Stability against breakup of a biexciton on an ionized donor with hole mass 20 and electron mass 1

Five point charges move in continuous three-dimensional space, with H = Σ pᵢ²/2mᵢ + Σᵢ<ⱼ qᵢqⱼ/rᵢⱼ and ħ = 1. Particles 1 to 5 have charges +1, +1, +1, −1, −1 and masses ∞, 20, 20, 1, 1. E is the bottom of the spectrum, with identical particles symmetric in space. Labels such as 14 name groups of particles. Is there a bound state, and by how much?

All bounds are rounded outwards (lower ones down, upper ones up), with T and the required −V rounded up. Percentages come from the printed numbers and, except the first trial function's, are rounded down.

By the HVZ theorem the continuum starts at the lowest breakup into two fragments. A trial energy proves binding only against lower bounds on those. A fragment with no attraction counts as 0, and a pair with attraction −g/r and ν = 1/mᵢ + 1/mⱼ has −g²/(2ν). Triples are bounded below by a verified local energy (Barta) or by their pairs, and quadruples by a splitting into triples or by H₂'s clamped-nuclei curve. Upper bounds come from Gaussians or from their own breakups. Rounded outwards:
14, 15: g = 1, ν = 1, energy −0.5
24, 25, 34, 35: g = 1, ν = 1.05, energy [−0.47620, −0.47619]
124, 125, 134, 135: [−0.56070, −0.55944], at least 11% below its pair 14
145: [−0.53050, −0.52774], at least 5.5% below its pair 14
234, 235: [−0.53769, −0.53602], at least 12% below its pair 24
245, 345: [−0.50382, −0.50125], at least 5.2% below its pair 24
1234, 1235: [−0.92261, −0.55944]
1245, 1345: [−1.11200, −1.09055]
2345: [−1.08930, −1.04610]

The breakups, up to symmetry, are:
fragments | their charges | energy
1245 + 3 | 0, +1 | [−1.11200, −1.09055]
2345 + 1 | 0, +1 | [−1.08930, −1.04610]
234 + 15 | +1, 0 | [−1.03769, −1.03602]
124 + 35 | +1, 0 | [−1.03690, −1.03563]
1234 + 5 | +2, −1 | [−0.92261, −0.55944]
145 + 23 | −1, +2 | [−0.53050, −0.52774]
245 + 13 | −1, +2 | [−0.50382, −0.50125]
123 + 45 | +3, −2 | 0
The lowest is 1245 + 3.

A first trial function is exp(−Σ aᵢⱼrᵢⱼ²), with a₁₄ = a₁₅ = 0.0019, a₂₄ = a₂₅ = a₃₄ = a₃₅ = 0.11 and the rest zero. Its kinetic energy is (3/2)Σaν ≈ (3/2)(2 × 0.0019 × 1 + 4 × 0.11 × 1.05) ≈ 0.699. Each ⟨1/r⟩ is √(8/(πΩ)), where Ω is the pair's resistance in a network of conductances aᵢⱼ: Ω₁₂ = Ω₁₃ = 267.7, Ω₁₄ = Ω₁₅ = 265.4, Ω₂₃ = 9.091, Ω₂₄ = Ω₂₅ = Ω₃₄ = Ω₃₅ = 6.799, Ω₄₅ = 9.013. The potential energy is 2 × 0.09753 − 2 × 0.09795 + 0.5293 − 4 × 0.6120 + 0.5315 ≈ −1.388. The total, about −0.689, is 38% short of −1.11200.

Sums of such Gaussians, symmetrized and with every aᵢⱼ locally optimized as a random search adds terms, under a growing cap on their widths, give in ball arithmetic the upper bounds U. Margins are relative, and rounded down.
Gaussians | U | margin below −1.11200 | below −1.09055 (no proof) | seconds
1 | −0.879 | −21.0% | −19.4% | 0.04
4 | −1.076 | −3.24% | −1.34% | 0.2
12 | −1.151 | 3.50% | 5.54% | 0.9
35 | −1.18302 | 6.38% | 8.47% | 2.1
100 | −1.19164 | 7.16% | 9.26% | 5.9
300 | −1.19349 | 7.32% | 9.43% | 36

U first passes −1.11200 with 12 Gaussians. The system is bound, by at least 0.0814. A separate splitting of H into triples gives E ≥ −2.1392, so the binding energy is at most 1.05.

In the last trial state (⟨1/r⟩ is rounded so as to raise the energy, and ⟨r⟩ is uncertified):
pairs | qᵢqⱼ | ⟨1/r⟩ | ⟨r⟩ | ⟨r⟩ of the pair alone
12, 13 | +1 | 0.51413 | 2.13 | –
14, 15 | −1 | 0.79300 | 1.81 | 1.50
23 | +1 | 0.44715 | 2.51 | –
24, 25, 34, 35 | −1 | 0.70167 | 2.04 | 1.58
45 | +1 | 0.53023 | 2.39 | –
Its potential energy is thus V ≤ −2.3870, and its kinetic energy is found to be T ≤ 0.71396/m₂ + 0.71396/m₃ + 0.56111/m₄ + 0.56111/m₅. For other masses the same state, best dilated, gives E ≤ −V²/(4T). That proves binding if it's below each breakup whose fragments don't have opposite charges, since a 1/r tail binds any that do. For a fragment of three or more, lighter particles keep the lower bound, and ones f times as heavy at worst multiply it by f. For example:
change | T | E ≤ | those breakups ≥ | verdict
m₂ × 0.8 | 1.2026 | −1.1844 | −1.1120 (1245 + 3) | bound
m₂ × 1.25 | 1.1865 | −1.2005 | −1.3900 (1245 + 3) | undecided
m₄ × 0.8 | 1.3339 | −1.0678 | −1.1120 (1245 + 3) | undecided
m₄ × 1.25 | 1.0814 | −1.3172 | −1.3900 (1245 + 3) | undecided
m₂ and m₃ × 0.8 | 1.2115 | −1.1757 | −1.1120 (1245 + 3) | bound
m₂ and m₃ × 1.25 | 1.1794 | −1.2077 | −1.3900 (1245 + 3) | undecided
m₄ and m₅ × 0.8 | 1.4742 | −0.9662 | −1.1120 (1245 + 3) | undecided
m₄ and m₅ × 1.25 | 0.96918 | −1.4697 | −1.3900 (1245 + 3) | bound
At the original masses it's enough that −V ≥ 2.3043 > √(4 × 1.1937 × 1.11200). The repulsions add up to at most 2.006 and can only raise thresholds, so they could all be 4.1% stronger.